Barta's bound for the Heisenberg model on a 17-site fragment of the simple cubic lattice

For 17 spins 1/2, H = Σ Sᵢ·Sⱼ over 26 bonds: the path 1–2–…–5, the path 13–14–…–17, 1–6, 2–8, 3–9, 4–10, 5–12, 6–7, 6–8, 6–13, 7–9, 7–14, 8–9, 9–10, 9–11, 9–15, 10–12, 11–12, 11–16, 12–17. Bound the lowest energy E with total Sᶻ = 3/2, and the step from E to the lowest energy with Sᶻ = 5/2.

Bounds are rounded outwards (lower ones down, upper ones up) unless marked “about”. Errors and the step's range come from the printed bounds.

Rotating the sublattice {2,4,6,9,12,14,16} by π about z (Marshall) makes every exchange element −1/2, so E ≥ min Hψ/ψ for any ψ > 0 on the 19,448 configurations with 7 spins down. By Lieb–Mattis the ground state has spin (10 − 7)/2 = 3/2, so E is its energy. If a counts antiparallel bonds, ψ = 1 has Hψ/ψ = 6.5 − a. As a is at most 26 and averages 26×2×7×10/(17×16) = 455/34, −19.5 ≤ E ≤ −6.882.

Take ψ = tᵃ with t = 1.27. Exchanging an antiparallel bond's spins adds −½t^(the change in a) to the diagonal energy. The worst configuration at each a:
a | configurations | down spins of the worst | Hψ/ψ
26 | 1 | {2,4,6,9,12,14,16} | −6.5 − ½(4t⁻³ + 12t⁻⁴ + 4t⁻⁵ + 6t⁻⁷) ≥ −10.952
23 | 4 | {2,4,6,9,12,13,16} | −5 − ½(t³ + t⁻¹ + 2t⁻² + 4t⁻³ + 7t⁻⁴ + 4t⁻⁵ + 4t⁻⁷) ≥ −10.341
22 | 16 | {2,4,7,9,12,13,16} | −4.5 − ½(t + 2 + 2t⁻¹ + 2t⁻² + 4t⁻³ + 6t⁻⁴ + 5t⁻⁵) ≥ −10.429
21 | 28 | {2,4,6,9,10,14,16} | −4 − ½(t⁵ + t + t⁻¹ + 2t⁻² + 3t⁻³ + 7t⁻⁴ + 6t⁻⁵) ≥ −10.287
20 | 62 | {2,4,7,9,12,13,15} | −3.5 − ½(t² + t + 1 + 3t⁻¹ + 4t⁻² + 5t⁻³ + 4t⁻⁴ + t⁻⁵) ≥ −10.004
19 | 230 | {2,4,6,7,12,14,16} | −3 − ½(t⁷ + 1 + 2t⁻¹ + 8t⁻² + 5t⁻³ + 2t⁻⁴) ≥ −11.037
18 | 482 | {2,4,6,10,11,14,16} | −2.5 − ½(2t³ + 4t + 2 + 4t⁻² + 4t⁻³ + 2t⁻⁴) ≥ −10.690
17 | 924 | {2,4,6,7,11,12,14} | −2 − ½(t⁵ + t³ + 2t² + 1 + 3t⁻¹ + 7t⁻² + 2t⁻³) ≥ −10.629
16 | 1657 | {2,4,6,11,12,13,16} | −1.5 − ½(t⁷ + t³ + t² + t + 3t⁻¹ + 7t⁻² + 2t⁻³) ≥ −10.470
15 | 2492 | {2,3,4,12,13,14,16} | −1 − ½(t⁷ + t⁴ + 2t² + t + 2 + t⁻¹ + 2t⁻² + 3t⁻³ + 2t⁻⁴) ≥ −10.344
14 | 3293 | {2,5,6,7,11,12,14} | −0.5 − ½(t⁵ + 3t³ + 3t² + 1 + 2t⁻¹ + 3t⁻² + t⁻³) ≥ −10.106
13 | 3384 | {1,4,6,10,12,13,16} | −½(t⁷ + 4t³ + t² + 1 + 2t⁻¹ + 3t⁻² + t⁻³) ≥ −10.030
12 | 2872 | {3,6,7,8,9,11,12} | 0.5 − ½(t⁵ + 2t⁴ + t³ + 4t² + 3 + t⁻¹) ≥ −9.898
11 | 2006 | {1,2,4,5,14,15,16} | 1 − ½(t⁷ + 2t⁴ + 4t² + 2t + 2) ≥ −9.762
10 | 1145 | {6…12} | 1.5 − ½(2t⁵ + 4t⁴ + 4t²) ≥ −10.233
9 | 548 | {3,4,6…10} | 2 − ½(3t⁵ + t⁴ + t³ + 4t²) ≥ −8.507
8 | 212 | {3,4,7,9,10,14,15} | 2.5 − ½(4t⁵ + 2t⁴ + 2t³) ≥ −8.758
7 | 66 | {1,4,5,6,7,13,14} | 3 − ½(t⁷ + t⁵ + 2t⁴ + t³ + 2t²) ≥ −6.555
6 | 24 | {1…6,8} | 3.5 − ½(2t⁵ + 2t⁴ + t³ + t²) ≥ −4.236
4 | 2 | {1,2,6,7,8,13,14} | 4.5 − ½(2t⁵ + 2t⁴) ≥ −1.406
So E ≥ −11.037. Raising t worsens the row a = 19, and lowering it a = 26. Numerically, those values of a hold 11% and 20% of the true state's weight.

For comparison, H is the sum of the stars of 3, 4 and 6 bonds around {2,4,6,9,12,14,16}, with the minima −(3 + 2)/4, −(4 + 2)/4 and −(6 + 2)/4, so E ≥ −4×1.25 − 2×1.5 − 2 = −10.

The eigenvector certifies −9.45421 ≤ E ≤ −9.45420. Barta's and Rayleigh's bounds, each optimized, with parameters counted after symmetry and errors relative to that upper end:
  tᵃ (1 parameter): −11.013 (16%) and −8.827 (6.6%)
  a factor per bond and site (12 parameters): −10.098 (6.8%) and −9.067 (4.1%)
  + pairs at distance 2 (26 parameters, 0.2 s): −9.978 (5.5%) and −9.266 (2.0%)
  + all pairs (40 parameters, 0.8 s): −9.842 (4.1%) and −9.328 (1.3%)
Rayleigh's best t is about 1.430, and at its unrounded value Barta's bound is about −16.9.

With 6 spins down, such functions give [−8.818, −8.241]. So by them alone the step lies between −8.818 + 9.328 = 0.51 and −8.241 + 9.842 = 1.601. That sector's eigenvector certifies [−8.30295, −8.30294], and the two eigenvectors narrow the difference to [1.15125, 1.15127].